The fourth heavy-hole miniband of a GaAs/AlGaAs superlattice with six layers in 10 nm

At zero in-plane momentum, a heavy hole's envelope u(z) has H = −(d/dz) p (d/dz) + V, with p = (38.1/m) meV nm² for a relative mass m. These model layers repeat without end:

layer | material | d (nm) | V (meV) | m
1 | Al0.3Ga0.7As | 1.5 | 150 | 0.38
2 | GaAs | 2.5 | 0 | 0.35
3 | Al0.3Ga0.7As | 1.2 | 150 | 0.38
4 | GaAs | 2 | 0 | 0.35
5 | Al0.4Ga0.6As | 0.8 | 200 | 0.39
6 | GaAs | 2 | 0 | 0.35

Enclose miniband 4 for all Bloch vectors, in meV.

All bounds are rounded outwards (lower ones down, upper ones up). Widths, gaps and percentages come from the printed bounds.

A free (Neumann) cut lets u jump, so it can only lower the levels. A hard (Dirichlet) one forces u = 0, and can only raise them. Neither leaves any dependence on the Bloch vector. Cutting all six interfaces leaves boxes with levels V + p(jπ/d)², from j = 0 if free and j = 1 if hard. Here p ≈ 100.3, 109, 100.3, 109, 97.7, 109 and pπ²/d² ≈ 440, 172, 687, 269, 1507, 269. Rounded outwards, the free levels start 0, 0, 0, 150, 150 and the hard ones 172, 269, 269, 590, 688.

Cutting through the middles of layers 1, 3 and 5 leaves three wells.

between layers | lowest free levels ≥ | lowest hard levels ≤
1 and 3 | 40.4, 160.3, 366.2 | 78.4, 311.3, 689.5
3 and 5 | 47.3, 216.6 | 122.9, 490.8
5 and 1 | 50.0, 210.9 | 115.6, 457.3

Sorted, these put miniband 4 in [160.3, 311.3] and miniband 5 above 210.9, which doesn't separate them.

Each level is certified by a count. A layer's solution with end values u and w gives ⟨H − E⟩ = a(u² + w²) − 2buw, where q = √(|E − V|/p), a = pq cot qd and b = pq/sin qd (hyperbolic if E < V). Adding these forms gives an exact Schur complement, a cyclic matrix in which neighbouring interfaces couple by −b (the last by +b if u is antiperiodic). So the levels below E number Σ ⌊qd/π⌋, over layers with E > V, plus that matrix's negative pivots (Wittrick–Williams).

By Floquet theory the bottom of miniband 4 is the fourth antiperiodic level. At E = 186.8, with p and q unrounded in the later columns:

layer | E − V | q | qd | a | b
1 | 36.8 | 0.6058 | 0.909 | 47.3422 | 77.0128
2 | 186.8 | 1.3100 | 3.275 | 1063.2402 | −1072.7601
3 | 36.8 | 0.6058 | 0.727 | 68.2864 | 91.3932
4 | 186.8 | 1.3100 | 2.620 | −248.0980 | 286.1593
5 | −13.2 | 0.3676 | 0.294 | 125.6153 | 120.3730
6 | 186.8 | 1.3100 | 2.620 | −248.0980 | 286.1593

From the interface before layer 1, the diagonal is −200.7558, 1110.5824, 1131.5266, −179.8116, −122.4827, −122.4827 and the corner entry 286.1593. These rounded entries have pivots −201, 1140, 122, −248, 207, 0.049, of the same signs as the exact ones, so the count is 1 + 2 = 3 and the bottom is above 186.8.

The top of miniband 4 is the fourth periodic level. At E = 216.1:

layer | E − V | q | qd | a | b
1 | 66.1 | 0.8120 | 1.218 | 29.98 | 86.75
2 | 216.1 | 1.4090 | 3.522 | 383.10 | −412.66
3 | 66.1 | 0.8120 | 0.974 | 55.27 | 98.40
4 | 216.1 | 1.4090 | 2.818 | −457.20 | 482.24
5 | 16.1 | 0.4060 | 0.325 | 117.79 | 124.29
6 | 216.1 | 1.4090 | 2.818 | −457.20 | 482.24

From the interface before layer 1, the diagonal is −427.22, 413.08, 438.37, −401.93, −339.41, −339.41 and the corner entry −482.24. These rounded entries have pivots −427, 431, 43.0, −627, 31.4, −1.7, of the same signs as the exact ones, so the count is 1 + 3 = 4 and the top is below 216.1.

Bisecting on the same count gives the levels for each choice of cut:

cut at | bottom ≥ | top ≤ | excess over the last row's width | time
every interface | 150 | 590 | 1403% | –
every barrier | 160.3 | 311.3 | 416% | 0.6 s
middle of layer 1 only | 181.3 | 230.8 | 69% | 95 ms on average
middle of layer 2 only | 107 | 217 | 276% | –
middle of layer 3 only | 179.5 | 231.2 | 77% | –
middle of layer 4 only | 111 | 249 | 371% | –
middle of layer 5 only | 186.80 | 216.12 | 0.17% | –
middle of layer 6 only | 112 | 250 | 371% | –
no cut | 186.80 | 216.07 | – | 88 ms

The free cut in layer 3 loses about 7.3 at the bottom. Adding γu² just after it and subtracting γu² just before it changes nothing in the uncut crystal, but makes the bound 184.87 at γ = −22, 186.80 at γ = −43 and 176.89 at γ = −86 meV nm. These γ are chosen from the uncut crystal's edge state, as about half, once and twice its p(du/dz)/u ≈ −43.1 there.

With no cut, the bottom is also at most 186.81 and the top at least 216.06, so the width lies in [29.25, 29.27]. Miniband 3 ends in [106.80, 106.81], so the gap below lies in [79.99, 80.01]. Miniband 5 starts in [249.84, 249.85], so the gap above lies in [33.77, 33.79].